Symmetry sectors of the t–J model on a trigonal bipyramid

The bonds ⟨ij⟩ are 1–2, 1–3, 1–4, 1–5, 2–3, 2–4, 2–5, 3–4, 3–5. N electrons, at most one to a site, hop with amplitude −t and interact by Σ J(Sᵢ·Sⱼ − nᵢnⱼ/4). Enclose the lowest eigenvalue E₀, and find its symmetry, for
  (a) N = 2; t = 1; J = 6
  (b) N = 2; t = 1; J = 1
  (c) N = 2; t = −1; J = 2 on 1–2, 1–3, 2–3 and 6 elsewhere

Bounds are rounded outwards (lower ones down, upper ones up), and the distance from E₀ to the levels of any other sector is rounded down.

(a) Label an empty site 0, and order the creation operators by site, ↑ before ↓. A symmetry relabels them, and reordering gives a sign. Take Sᶻ = 0, which every multiplet has. Split the 20 states by their signs under the site swap (1 2)(4 5), the site swap (1 2) and ↑ ↔ ↓. In a sector, the amplitudes of a few configurations fix the rest, and each row below gives Hψ at one of them.

Sector (+ + +), on ↑0↓00, ↑00↓0, 00↑↓0: [[−1, −2, 2], [−1, −1, −1], [2, −2, 0]]. Each diagonal entry, less the sizes of the rest of its row, gives the start of a Gershgorin disc: −5, −3, −4. So no level is below −5.

Sector (+ + −), on ↑↓000, ↑0↓00, ↑00↓0, 00↑↓0, 000↑↓: [[−6, −2, −4, 0, 0], [−1, −7, −2, −2, 0], [−1, −1, −7, −1, −1], [0, −2, −2, −6, −1], [0, 0, −4, −2, 0]]. Its characteristic polynomial is x⁵ + 26x⁴ + 233x³ + 820x² + 670x − 1104 = (x² + 10x + 23)(x³ + 16x² + 50x − 48). At x = −11.12 − u, x³ + 16x² + 50x − 48 is −(u³ + 17.36u² + 65.1232u + 0.566…), which has no zero for u ≥ 0, and at x = −11.11 it has the other sign, about 0.083. The factor x² + 10x + 23 first vanishes at −5 − √2 ≈ −6.41. So the lowest root lies between −11.12 and −11.11.

Sector (+ − +), on ↑00↓0: one level, 1.

Sector (+ − −), on ↑00↓0: one level, −5.

Sector (− + +), on ↑00↓0, 00↑↓0, 000↑↓: [[−1, −1, 1], [−2, 0, 1], [4, 2, 0]]. Gershgorin's discs start at −3, −3, −6. So no level is below −6.

Sector (− + −), on ↑00↓0, 00↑↓0: [[−7, −1], [−2, −6]]. Gershgorin's discs start at −8, −8. So no level is below −8.

Sector (− − +), on ↑↓000, ↑0↓00, ↑00↓0: [[0, −2, −4], [−1, 1, −2], [−1, −1, 1]]. Gershgorin's discs start at −6, −2, −1. So no level is below −6.

Sector (− − −), on ↑0↓00, ↑00↓0: [[−5, −2], [−1, −5]]. Gershgorin's discs start at −7, −6. So no level is below −7.

So −11.12 ≤ E₀ ≤ −11.11, in sector (+ + −). Every level of the other sectors is at least 3.11 higher. Under ↑ ↔ ↓, total spin S has the sign (−1)^(N/2 − S), and only S = 0 and 1 occur. The spin is 0.

(b) Split the 20 states by their signs under the site swap (1 2)(4 5), the site swap (1 2) and ↑ ↔ ↓.

Sector (+ + +), on ↑0↓00, ↑00↓0, 00↑↓0: [[−1, −2, 2], [−1, −1, −1], [2, −2, 0]]. Gershgorin's discs start at −5, −3, −4. So no level is below −5.

Sector (+ + −), on ↑↓000, ↑0↓00, ↑00↓0, 00↑↓0, 000↑↓: [[−1, −2, −4, 0, 0], [−1, −2, −2, −2, 0], [−1, −1, −2, −1, −1], [0, −2, −2, −1, −1], [0, 0, −4, −2, 0]]. Its polynomial is x⁵ + 6x⁴ − 7x³ − 30x² + 10x + 36 = (x² − 2)(x³ + 6x² − 5x − 18). At x = −6.35 − u, x³ + 6x² − 5x − 18 is −(u³ + 13.05u² + 39.7675u + 0.362…), and at x = −6.34 it is about 0.033. The factor x² − 2 first vanishes at −√2 ≈ −1.41. So the lowest root lies between −6.35 and −6.34.

Sector (+ − +), on ↑00↓0: one level, 1.

Sector (+ − −), on ↑00↓0: one level, 0.

Sector (− + +), on ↑00↓0, 00↑↓0, 000↑↓: [[−1, −1, 1], [−2, 0, 1], [4, 2, 0]]. Gershgorin's discs start at −3, −3, −6. So no level is below −6.

Sector (− + −), on ↑00↓0, 00↑↓0: [[−2, −1], [−2, −1]]. Gershgorin's discs start at −3, −3. So no level is below −3.

Sector (− − +), on ↑↓000, ↑0↓00, ↑00↓0: [[0, −2, −4], [−1, 1, −2], [−1, −1, 1]]. Gershgorin's discs start at −6, −2, −1. So no level is below −6.

Sector (− − −), on ↑0↓00, ↑00↓0: [[0, −2], [−1, 0]]. Gershgorin's discs start at −2, −1. So no level is below −2.

So −6.35 ≤ E₀ ≤ −6.34, in sector (+ + −). Every level of the other sectors is at least 0.34 higher. The spin is 0.

(c) Split the 20 states by their signs under the site swap (1 2)(4 5), the site swap (1 2) and ↑ ↔ ↓.

Sector (+ + +), on ↑0↓00, ↑00↓0, 00↑↓0: [[1, 2, −2], [1, 1, 1], [−2, 2, 0]]. Gershgorin's discs start at −3, −1, −4. So no level is below −4.

Sector (+ + −), on ↑↓000, ↑0↓00, ↑00↓0, 00↑↓0, 000↑↓: [[−2, 2, 4, 0, 0], [1, −1, 2, 2, 0], [1, 1, −5, 1, 1], [0, 2, 2, −6, 1], [0, 0, 4, 2, 0]]. Its polynomial is x⁵ + 14x⁴ + 45x³ − 64x² − 266x = x(x² + 4x − 14)(x² + 10x + 19). The factor x² + 10x + 19 first vanishes at −5 − √6 ≈ −7.45 and x² + 4x − 14 first vanishes at −2 − 3√2 ≈ −6.24. The lowest root is −5 − √6 ≈ −7.4495.

Sector (+ − +), on ↑00↓0: one level, −1.

Sector (+ − −), on ↑00↓0: one level, −7.

Sector (− + +), on ↑00↓0, 00↑↓0, 000↑↓: [[1, 1, −1], [2, 0, −1], [−4, −2, 0]]. Gershgorin's discs start at −1, −3, −6. So no level is below −6.

Sector (− + −), on ↑00↓0, 00↑↓0: [[−5, 1], [2, −6]]. Its polynomial is x² + 11x + 28 = (x + 4)(x + 7). The lowest root is −7.

Sector (− − +), on ↑↓000, ↑0↓00, ↑00↓0: [[0, 2, 4], [1, −1, 2], [1, 1, −1]]. Gershgorin's discs start at −6, −4, −3. So no level is below −6.

Sector (− − −), on ↑0↓00, ↑00↓0: [[−3, 2], [1, −7]]. Its polynomial is x² + 10x + 19. The lowest root is −5 − √6 ≈ −7.4495.

So E₀ = −5 − √6 ≈ −7.4495, in sectors (+ + −) and (− − −). Every level of the other sectors is at least 0.44 higher. A bound from the fully symmetric sector alone would have been false.